Electron capture from He⁺ (n = 3) into N⁶⁺ (n = 9)

An electron in ℝ³ has H = −½Δ − 7/r_A − 2/r_B in atomic units, with A and B fixed R apart. In ξ = (r_A+r_B)/R and η = (r_B−r_A)/R, the level 10mπ of NHe⁸⁺ has axial angular momentum m = 1, no node in ξ and 8 nodes in η, and 11nπ has one more in η (the names are those of the united atom). How close do their energies E come for 45 ≤ R ≤ 70?

Bounds are rounded outwards (lower ones down, upper ones up). Percentages and the tables' bounds on the gap come from the printed numbers.

A's n = 9 parabolic state with n₁ = 0, n₂ = 7 has E ≈ −49/162 − 2/R − 27/R² − 353.8/R³, and B's n = 3 state with n₂ = 1 has E ≈ −2/9 − 7/R − 63/(4R²) + 63/(4R³). To order 1/R these uncertified curves meet at 5/(13/162) = 62.3, and with all their terms at 58.6. Their combinations have 7 + 1 = 8 or 9 nodes in η.

With E = −2p²/R², 2r_Ar_B(H−E) is the sum of X = −∂(ξ²−1)∂ + 1/(ξ²−1) + p²(ξ²−1) − 9Rξ on ξ > 1 and Y = −∂(1−η²)∂ + 1/(1−η²) + p²(1−η²) − 5Rη on |η| < 1. Both levels use X's lowest eigenvalue α, with Y's ninth or tenth β. Those never coincide, so 10mπ and 11nπ can't cross. As α + β grows with p and vanishes at a level, the level is above a trial energy exactly when α + β > 0 there. On Laguerre and Legendre series, X and Y are diagonal plus a sum of squares. Dropping the squares beyond a cut gives exact floors under α and β, and zeroing the coefficients beyond it gives ceilings.
At R = 58.23696 and p = 24.2654, 10mπ has α ≤ −448.79739 and β ≤ 448.79735, so α + β ≤ −0.00004, and 11nπ has α ≥ −448.79740 and β ≥ 448.79743, so α + β ≥ 0.00003. In Y, 588.8(1−η²) − 291.2η crests at η = −0.25 with the value 624.8, 176.0 above 10mπ's β ≈ 448.8, so the electron has to tunnel from B to A.

At 58.23696, cuts at N Laguerre and L Legendre terms give:
N | L | 10mπ | 11nπ | apart by at least | time
2 | 27 | [−0.365, −0.347] | [−0.358, −0.343] | overlap | 10 ms
3 | 30 | [−0.3484, −0.3472] | [−0.3473, −0.3469] | overlap | 20 ms
3 | 33 | [−0.347277, −0.347220] | [−0.347272, −0.347215] | overlap | 20 ms
4 | 36 | [−0.34722265, −0.34722225] | [−0.34722252, −0.34722213] | overlap | 20 ms
5 | 39 | [−0.347222288, −0.347222285] | [−0.347222176, −0.347222173] | 0.000000109 | 20 ms
6 | 42 | [−0.347222286, −0.347222285] | [−0.347222174, −0.347222173] | 0.000000111 | 20 ms

From 45 to 70 the two trade places. The last column has each one's probability (uncertified) of being on B's side of the crest in Y's potential.
R | 10mπ | 11nπ | gap ≤ | on B
45 | [−0.387, −0.386] | [−0.367, −0.366] | 0.021 | >0.99, <0.01
58.2367 | [−0.34722283, −0.34722282] | [−0.34722248, −0.34722247] | 3.6×10⁻⁷ | 0.97, 0.03
58.2369 | [−0.34722240, −0.34722239] | [−0.34722226, −0.34722225] | 1.5×10⁻⁷ | 0.79, 0.21
58.23696 | [−0.3472222858, −0.3472222857] | [−0.3472221736, −0.3472221735] | 1.13×10⁻⁷ | 0.53, 0.47
58.23705 | [−0.34722217, −0.34722216] | [−0.34722201, −0.34722200] | 1.7×10⁻⁷ | 0.16, 0.84
58.2372 | [−0.34722200, −0.34722199] | [−0.34722169, −0.34722168] | 3.2×10⁻⁷ | 0.03, 0.97
70 | [−0.338, −0.337] | [−0.326, −0.325] | 0.013 | <0.01, >0.99

A table says nothing between its rows, but the product RE falls as R grows, by the virial theorem. So on a stretch [x, y] the gap is at least (y × 11nπ's floor at y − x × 10mπ's ceiling at x)/y. For instance,
on [67.7, 70], (67.7×0.339 − 70×0.326)/70 ≥ 0.00186;
on [65.9, 67.7], (65.9×0.34 − 67.7×0.33)/67.7 ≥ 0.000960;
on [64.4, 65.9], (64.4×0.3417 − 65.9×0.3322)/65.9 ≥ 0.00172;
on [58.2369623, 58.23697], (58.2369623×0.347222281 − 58.23697×0.347222158)/58.23697 ≥ 7.70×10⁻⁸;
on [58.2369546, 58.2369623], (58.2369546×0.347222294 − 58.2369623×0.34722217)/58.2369623 ≥ 7.80×10⁻⁸;
on [58.2369467, 58.2369546], (58.2369467×0.347222308 − 58.2369546×0.347222183)/58.2369546 ≥ 7.78×10⁻⁸;
on [46.8, 49.1], (46.8×0.379 − 49.1×0.359)/49.1 ≥ 0.00224;
on [45, 46.8], (45×0.386 − 46.8×0.363)/46.8 ≥ 0.00815.
129 stretches prove a gap of at least 7.00×10⁻⁸, 181 stretches (4.6 s) prove 1.05×10⁻⁷, and 250 stretches (6.3 s) prove 1.10×10⁻⁷. So the least gap is in [1.10×10⁻⁷, 1.13×10⁻⁷], which fixes it to 2.7%; its top end is 5.1×10⁻⁵% of He⁺'s n = 3 binding energy.

The slopes of the two series differ by 5/R² − 22.5/R³ − 1109/R⁴ = 0.00127 at R = 58.2. With that, Landau–Zener theory (no bound) gives even odds of capture in one passage at the radial speed π(1.13×10⁻⁷)²/(2 ln 2 × 0.00127) = 2.3×10⁻¹¹.